Lower bounds from smaller clusters, for charges (+4, −1, −1, −1) of masses (10, 10, 10, 1) in a plane

Four point charges move in a continuous plane, with H = Σ pᵢ²/2mᵢ + Σᵢ<ⱼ qᵢqⱼ/rᵢⱼ and ħ = 1. Particles 1 to 4 have charges +4, −1, −1, −1 and masses 10, 10, 10, 1. E is the bottom of the spectrum, at zero total momentum, with identical particles symmetric in space. Labels such as 12 name groups of particles. Bound E by splitting H.

Bounds are rounded outwards (lower ones down, upper ones up). Gaps, and percentages of them, come from the printed numbers.

If H is split into pieces, E is at least the sum of their ground energies. An attraction −g/r with kinetic energy νk²/2, where the momentum k is conjugate to the separation, has the ground energy −2g²/ν. An isolated pair has ν = 1/mᵢ + 1/mⱼ:
attracting pairs | g | ν | energy alone
12, 13 | 4 | 0.2 | −160
14 | 4 | 1.1 | −29.09

Drop the repulsions (23, 24, 34) and divide each particle's kinetic energy equally among its attractions. Rounded down, the pairs get ν₁₂ = ν₁₃ = 2/15; ν₁₄ = 31/30, so E ≥ −2[2 × 16/(2/15) + 16/(31/30)] ≥ −510.97. Better, particle 1 gives 0.5 to 12 and 0.5 to 13. Then ν₁₂ = ν₁₃ = 0.15; ν₁₄ = 1, and E ≥ −2[2 × 16/0.15 + 16/1] ≥ −458.67.

At zero total momentum p₁ can be eliminated, and any combination Σcₙpₙ with cⱼ − cᵢ = 1 (and c₁ = 0) is conjugate to the separation of i and j. A semidefinite program picks
k₁₂ = p₂ + 0.268p₃ + 0.371p₄, ν₁₂ = 0.1863
k₁₃ = 0.268p₂ + p₃ + 0.371p₄, ν₁₃ = 0.1863
k₁₄ = 0.012p₂ + 0.012p₃ + p₄, ν₁₄ = 1.047
To three decimals, Σνk² is 0.2p₂² + 0.2p₃² + 1.098p₄² + 0.2p₂·p₃ + 0.2p₂·p₄ + 0.2p₃·p₄, and twice the kinetic energy is 0.2p₂² + 0.2p₃² + 1.1p₄² + 0.2p₂·p₃ + 0.2p₂·p₄ + 0.2p₃·p₄. Unrounded, the latter minus the former is positive semidefinite. So E ≥ −2[2 × 16/0.1863 + 16/1.047] ≥ −374.10.

A triple can also keep part of a repulsion. Each takes a positive part of the kinetic form, which fixes its three ν (rounded here, with their shares of the isolated values; the rest of each is spent in triples that lack that pair). Its energy is at least inf (hφ)/φ for its Hamiltonian h and any φ > 0 (Barta). Here log φ is a polynomial of 255 terms in compactified distances, and Bernstein expansions verify the infimum. With optimized shares:
123: potential −3.72/r₁₂ − 3.72/r₁₃ + 1/r₂₃, with ν₁₂ = 0.1855 (93%), ν₁₃ = 0.1855 (93%), ν₂₃ = 0.1799 (90%). Its pair 12 alone would have −149.2, and the triple is above −263.304.
124 (and likewise 134): potential −0.28/r₁₂ − 2/r₁₄ + 1/r₂₄, with ν₁₂ = 0.01412 (7.1%), ν₁₄ = 0.52932 (48%), ν₂₄ = 0.50513 (46%). Its pair 14 alone would have −15.11, and the triple is above −15.742.
So E ≥ −263.304 − 2 × 15.742 ≥ −294.79.

From above, 200 correlated Gaussians give E ≤ −292.63, in ball arithmetic. Relative to that energy:
pieces | E ≥ | gap | seconds
pairs, equal shares | −510.97 | 75% | –
pairs, tuned shares | −458.67 | 57% | –
pairs, mixed momenta | −374.10 | 28% | 0.02
triples | −294.79 | 0.74% | 38
Thus −294.79 ≤ E ≤ −292.63, from the row for triples. Triples close 97% of the gap that pairs leave.

The rest is uncertified. The triples' own trial energies add up to −292.83, so up to about 91% of their gap comes from bounding them, and the rest from the splitting. With the repulsions dropped, the best triples would give about −368. In the Gaussian state the repulsion is 47.7 (23) and 15.7 (24, 34), or 78% of the pairs' gap of 81.47. Each triple's mean in that state exceeds its bound. The last column is the loss, relative to |E|, of the best splitting without that triple and its copies.
triple | mean | excess, over all copies | loss without it
123 | −262.507 | 0.797 | 20%
124 (×2) | −15.065 | 1.354 | 7.6%

The relaxations' optimal ⟨1/r⟩, beside the Gaussian state's:
pairs | coupling | pairs' optimum | triples' optimum | Gaussians
12, 13 | −4 | 85.9 | 77 | 77.0
14 | −4 | 15.3 | 8.5 | 8.16
23 | +1 | dropped | 48 | 47.7
24, 34 | +1 | dropped | 7.8 | 7.84